38 particles with the Coulomb repulsion 1/r in a periodic 2D cell

38 identical classical particles lie in a periodic cell of area 38, which is a 1 : √3 rectangle. They and their images interact by v(r) = 1/r, in a uniform neutralizing background. Enclose e₀, the least value of the energy per particle e.

Bounds, including the one on the difference from the infinite crystal, are rounded outwards (lower ones down, upper ones up) after allowing for numerical error, which can move even a round value. Gaps come from the printed bounds.

The edges are 4.684, 8.113, and the wave exp(2πik·x) with indices (n₁ n₂) has k² = q/65.818, where q = 3n₁² + n₂². Take Ewald's split v = s + w with s = erfc(√π r)/r, and let a hat denote the Fourier transform. Then e = b + ½ Σ s(r) + ½ Σ m ŵ(k). The first sum is over a particle's partners and images, averaged over particles, and the second over k ≠ 0, with m = |Σ exp(2πik·x)|²/1444. The constant is b = [−ŝ(0) − w(0)]/2 = −2. Both sums are nonnegative, so e₀ ≥ −2.0001.

A Bravais lattice fits if its reciprocal basis has integer indices with determinant ±38. The best found are:
basis | q | first three r (partners) | ½ Σ s | ½ Σ m ŵ | e, at most
(3 7) (2 −8) | 76, 76 | 1.075 (6), 1.861 (6), 2.149 (6) | 0.01974211 | 0.01974211 | −1.96051578
(1 8) (5 2) | 67, 79 | 1.009 (2), 1.096 (2), 1.13 (2) | 0.020944 | 0.020944 | −1.95811
(2 7) (4 −5) | 61, 73 | 0.963 (2), 1.053 (2), 1.304 (2) | 0.025204 | 0.025204 | −1.9495
(4 −3) (2 8) | 57, 76 | 0.931 (2), 1.075 (2), 1.422 (4) | 0.02823 | 0.02823 | −1.9435
None of 304 numerical descents beats the first.

Following Delsarte and Yudin, move a function g(x) = Σ g_k cos(2πk·x)/38 from the first sum to the second. Both stay nonnegative if g lies below s summed over images and g_k ≥ −ŵ(k), and the bound rises by [g₀ − g(0)]/2. Linear programs find g, and Taylor bounds on boxes prove the inequality. Gaps are relative to the 0.0395 between b and the upper bound. Unused waves have g_k = 0, so their ½ Σ m ŵ is dropped, which is listed for the best trial on the same scale. The relaxed (dual) optimum can give an unused wave an impossible m ≤ −0.002, and the first with k² < 5.5 is named.
q up to | waves | lower bound | gap | dropped | violated | seconds
21 | 40 | −1.9951 | 88% | 50% | m(0 5) = −0.44 | 0.1
43 | 78 | −1.9836 | 58% | 50% | m(2 6) = −0.43 | 0.1
73 | 128 | −1.9807 | 51% | 50% | m(4 7) = −0.12 | 0.3
147 | 262 | −1.960698 | 0.46% | under 0.1% | m(3 11) = −0.075 | 1.4 (second of two passes)
219 | 400 | −1.96052103 | 0.013% | under 0.1% | – | 0.6 (second of two passes)
331 | 600 | −1.96051599 | 0.00053% | under 0.1% | – | 1.0 (second of two passes)
So −1.96051599 ≤ e₀ ≤ −1.96051578. The smallest gaps also reflect the solver's tolerance, which tightens from row to row.

Some waves of the best certificate, with m averaged over those related by symmetry (uncertified; 0 means zero within the solvers' tolerance):
indices | number | q | k | ŵ | ŵ + g_k | m, relaxed | m, trial
(0 1) | 2 | 1 | 0.123 | 6.14 | 6.17 | 0 | 0
(1 0) | 2 | 3 | 0.213 | 2.78 | 2.79 | 0 | 0
(0 2) | 2 | 4 | 0.247 | 2.18 | 2.19 | 0 | 0
(4 3) | 4 | 57 | 0.931 | 0.0211 | 0.0038 | 0 | 0
(2 7) | 4 | 61 | 0.963 | 0.0164 | 0.0010 | 0 | 0
(3 6) | 4 | 63 | 0.978 | 0.0145 | 0.00045 | 0 | 0
(0 8) | 2 | 64 | 0.986 | 0.0136 | 0.00056 | 0 | 0
(4 4) | 4 | 64 | 0.986 | 0.0136 | 0.00019 | 0 | 0
(1 8) | 4 | 67 | 1.009 | 0.0113 | 1.2×10⁻⁶ | 0 | 0
(4 5) | 4 | 73 | 1.053 | 0.00788 | 6.4×10⁻⁷ | 0 | 0
(5 0) | 2 | 75 | 1.067 | 0.00698 | 1.7×10⁻⁶ | 0 | 0
(2 8) | 4 | 76 | 1.075 | 0.00658 | 0 | 0.50 | 0.50
(3 7) | 4 | 76 | 1.075 | 0.00658 | 0 | 0.50 | 0.50
(5 1) | 4 | 76 | 1.075 | 0.00658 | 0 | 0.50 | 0.50
(5 2) | 4 | 79 | 1.096 | 0.00550 | 9.5×10⁻⁷ | 0 | 0
(0 9) | 2 | 81 | 1.109 | 0.00489 | 3.3×10⁻⁶ | 0 | 0
(1 9) | 4 | 84 | 1.130 | 0.00410 | 3.2×10⁻⁶ | 0 | 0
(4 6) | 4 | 84 | 1.130 | 0.00410 | 1.9×10⁻⁶ | 0 | 0
(5 3) | 4 | 84 | 1.130 | 0.00410 | 2.2×10⁻⁶ | 0 | 0
(3 8) | 4 | 91 | 1.176 | 0.00273 | 0.00039 | 0 | 0

The infinite triangular crystal has e = −1.960515789. The trial matches that, and nothing in this cell is more than 2.1×10⁻⁷ lower.